He₂³⁺ at a bond length of 0.5 in a magnetic field of 2.5: finding a lower bound with a short, complete proof

An electron moves around two fixed nuclei on the z axis: A, of charge 2, at z = −0.25, and B, of charge 2, at z = 0.25. Its distances are a from A, b from B and ρ from the axis. A magnetic field of strength 2.5 is parallel to z. In the symmetric gauge, and with spin left out, it adds 2.5²/8 times the squared distance from the axis. E is the lowest level with angular momentum 0 about the z axis. In atomic units, without the constant Coulomb energy between A and B,
  H = −∇²/2 + V, with V = −2/a − 2/b + 25ρ²/32.
A large variational calculation gives a computed E, which guides the searches but is not used in the proofs. The task is to prove a lower bound without a basis set, and to find an upper bound.

Use the prolate spheroidal coordinates λ = 2(a + b) and μ = 2(a − b), and let p = λ² − μ², so that λ ≥ 1, −1 ≤ μ ≤ 1 and V = 25(1 − μ²)(λ² − 1)/512 − 16λ/p. The lowest state is unique and has no nodes, so it is a function of λ and μ that is even in μ. With Δ = ∇²,
  |∇λ|² = 16(λ² − 1)/p, |∇μ|² = 16(1 − μ²)/p, ∇λ·∇μ = 0, Δλ = 32λ/p, Δμ = −32μ/p.

The local energy of φ = exp(−S) is
  W = Hφ/φ = V + ΔS/2 − |∇S|²/2.
For any state ψ of this form, integration by parts gives ⟨ψ|H − W|ψ⟩ = ∫|∇ψ − ψ∇φ/φ|²/2 ≥ 0, so E ≥ inf W (Barta's inequality). Here S must be finite inside the region. It may have cusps, but no kink across a surface, which would add a delta function to W. To be checked by hand, the proof must be short, so allow at most 30 terms in the numerator of W minus a constant, as one fraction in λ and μ. Limits are for ε → 0⁺. Proved bounds are rounded outwards, the window comes from the printed bounds, and its percentage is rounded up.

A beam search adds simple terms to S one at a time, within that limit, with constants sized from the variational calculation. At each step it keeps up to three forms of S, judged by their gap to the computed E and the length of the numerator, and in all it tries about 220. The steps below retrace the start of the winning form, and show in hindsight that all but the last fall short of the final bound. Each new term is compared with others that are picked afterwards, from those that do clearly worse, or from the best few of those that are too long for the search.

Start with S = αλ, for which
  W = −8α²(λ² − 1)/p + 25(1 − μ²)(λ² − 1)/512 + 16(α − 1)λ/p.
A search over simple configurations finds a few that bound inf W from above.
  At λ = 1, μ = 1 − ε (at B), εW tends to C₁ = 8α − 8, which must not be negative.
  At λ = 2, μ = 1 (on the axis, 0.25 from B), W is W₁ = −8α² + 32α/3 − 32/3.
So inf W ≤ W₁ + C₁/2 = −8α² + 44α/3 − 44/3 = −143/18 − (12α − 11)²/18. Whatever the coefficients, that is at most −7.9.

Some candidates for a term βf, with all the coefficients optimized (computed):
  f | terms in the numerator | best β | inf W
  μ² | 8 | −0.13 | −5.90
  1/(5 + λ + μ) + 1/(5 + λ − μ) | 60 | −6.5 | −7.95
  ln(10 + λ²) | 17 | no gain (meaning under about 1% of what is left to gain)
  ln(5 + λ + μ) + ln(5 + λ − μ) | 32 | 2.7 | −7.91
  λ(1 − μ²)(λ² − 1)/(1 + λ) | 14 | 0.011 | −7.78
The winning form has f = μ², for which Δf = 32(1 − 3μ²)/p, so that S = αλ + βμ² and
  W = 16β(1 − μ²)/p − 8α²(λ² − 1)/p + 25(1 − μ²)(λ² − 1)/512 + 16(α − 1)λ/p − 32βμ²/p − 32β²μ²(1 − μ²)/p.
A search over simple configurations finds a few that bound inf W from above.
  At λ = 1.5, μ = 1/3 (0.29 from B), W is W₁ = −360α²/77 − 1024β²/693 + 864α/77 + 384β/77 − 1981031/177408.
  At λ = 2, μ = 1 (on the axis, 0.25 from B), W is W₂ = −8α² + 32α/3 − 32β/3 − 32/3.
  At λ = 3, μ = 1 (on the axis, 0.50 from B), W is W₃ = −8α² + 6α − 4β − 6.
So inf W ≤ 9W₁/16 + 3W₂/16 + W₃/4 = −472α²/77 − 64β²/77 + 1511α/154 − 15β/77 − 3084903/315392, which is concave. Whatever the coefficients, that is at most −5.843.

Some candidates for a term γf, with all the coefficients optimized (computed):
  f | terms in the numerator | best γ | inf W
  λμ² | 11 | no gain
  ln(1 + λ) | 14 | −0.15 | −5.796
  1/(2 + λ + μ) + 1/(2 + λ − μ) | 60 | 0.22 | −5.785
  (1 − μ²)(λ² − 1)/(5 + λ) | 25 | 0.078 | −5.853
  ln(1 + λ + μ) + ln(1 + λ − μ) | 32 | −0.061 | −5.790
  ln(λ² + μ²) | 23 | −0.018 | −5.844
Another candidate within the limit, λ(1 − μ²)(λ² − 1)/(2 + λ), does better at this step. But the winning form has f = ln(1 + λ), for which Δf = 16/(λ² − μ²), so that S = αλ + βμ² + γ ln(1 + λ).
The winning form has one more term, λ(1 − μ²)(λ² − 1)/(5 + λ), which raises inf W to about −5.677 (computed). But no short proof is found beyond this step, so stop here.
This step's optimum has α ≈ 0.847, β ≈ −0.128 and γ ≈ −0.152. To leave room to round the coefficients, aim for E ≥ −5.81. No short proof of that is found, so settle for E ≥ −5.84.

Round the coefficients to fractions one at a time, optimizing the rest again. Repeat with larger denominators, and keep the shortest proof found. With S = 17λ/20 − μ²/8 − 3 ln(1 + λ)/20,
  ∂S/∂λ = 17/20 − 3/(20(1 + λ)) = (14 + 17λ)/(20(1 + λ))
  ∂S/∂μ = −μ/4
  ΔS = (4(3μ² − 1) + 27.2λ − 4.8λ/(1 + λ) + 2.4(λ² − 1)/(1 + λ)²)/p
Multiply W + 5.84 by D = 12800(1 + λ)(λ² − μ²), which is positive, one part at a time:
  D(V + 5.84) = −204800λ − 130673λ² − 74127μ² + 74127λ³ − 74127λμ² + 625λ⁴ − 625μ⁴ + 625λ⁵ − 625λμ⁴ − 625λ⁴μ² + 625λ²μ⁴ − 625λ⁵μ² + 625λ³μ⁴
  DΔS/2 = −40960 + 133120λ + 174080λ² + 76800μ² + 76800λμ²
  D|∇S|²/2 = 256(14 + 17λ)²(λ − 1) + 6400μ²(1 + λ)(1 − μ²)
    = −50176 − 71680λ + 47872λ² + 6400μ² + 73984λ³ + 6400λμ² − 6400μ⁴ − 6400λμ⁴
  N = D(W + 5.84) = 9216 − 4465λ² − 3727μ² + 143λ³ − 3727λμ² + 625λ⁴ + 5775μ⁴ + 625λ⁵ + 5775λμ⁴ − 625λ⁴μ² + 625λ²μ⁴ − 625λ⁵μ² + 625λ³μ⁴
W is lowest near λ = 3.5, μ = 1, so try simple squares, including some that are small there, along with factors that can't be negative in any configuration, and choose among them by linear programming:
  N = 4(6 − 5λ + 3λμ²)²(9 + 25λ) + 20(11 + 17λ)(4μ² − λ)² + 110(1 − μ²)(8 − λ²)² + 50(4 − 4λ + 7μ²)² + (1 − μ²)(1421λ² + 289μ² + 465λ³ + 275λμ²)(λ − 1)² + 8(1 − μ²)(3 + 20λ)(λ² − 1)² + 56 + 2λ² + 248μ² + 74λ²μ² + 94μ⁴ + 28λ³μ² + 32λμ⁴ + 40λ²μ⁴
In the final forms, every term is a product of squares and of factors that are nonnegative in the allowed ranges, so W ≥ −5.84 everywhere, and E ≥ −5.84.

For an upper bound, try ψ = P exp(−S), with S = αλ and P a polynomial. With the parameters optimized (computed), a constant polynomial gives −5.614.
For one more term in it, eight candidates are tried. The best, and a few of those that do clearly worse, would give:
  λ: −5.620
  μ²: −5.643
  (1 − μ²)(λ² − 1): −5.629
Keep μ².

Take S = 5λ/6 and P = 6 + μ². By the variational principle E ≤ ⟨WP² + |∇P|²/2⟩/⟨P²⟩, where ⟨X⟩ is the mean of X with weight exp(−2S). Here
  W = V + ΔS/2 − |∇S|²/2 = 50/(9p) − 25/512 − 8λ/(3p) − 50λ²/(9p) + 25λ²/512 + 25μ²/512 − 25λ²μ²/512
  P² = 36 + 12μ² + μ⁴
  |∇P|²/2 = 32(μ² − μ⁴)/p
The volume element is proportional to λ² − μ², with μ from 0 to 1 and λ from 1 to ∞. Every integrand is then a polynomial times exp(−kλ), and the integrals Aₙ of λⁿ exp(−kλ) obey Aₙ = A₀ + nAₙ₋₁/k.
With the exact means, ⟨P²⟩ ≈ 39.758 and ⟨WP² + |∇P|²/2⟩ ≈ −224.29, which proves E ≤ −5.641.

Together, −5.84 ≤ E ≤ −5.641, a window of 0.199. The continuum starts at 1.25, so the state is bound, and the window is at most 2.9% of its binding energy.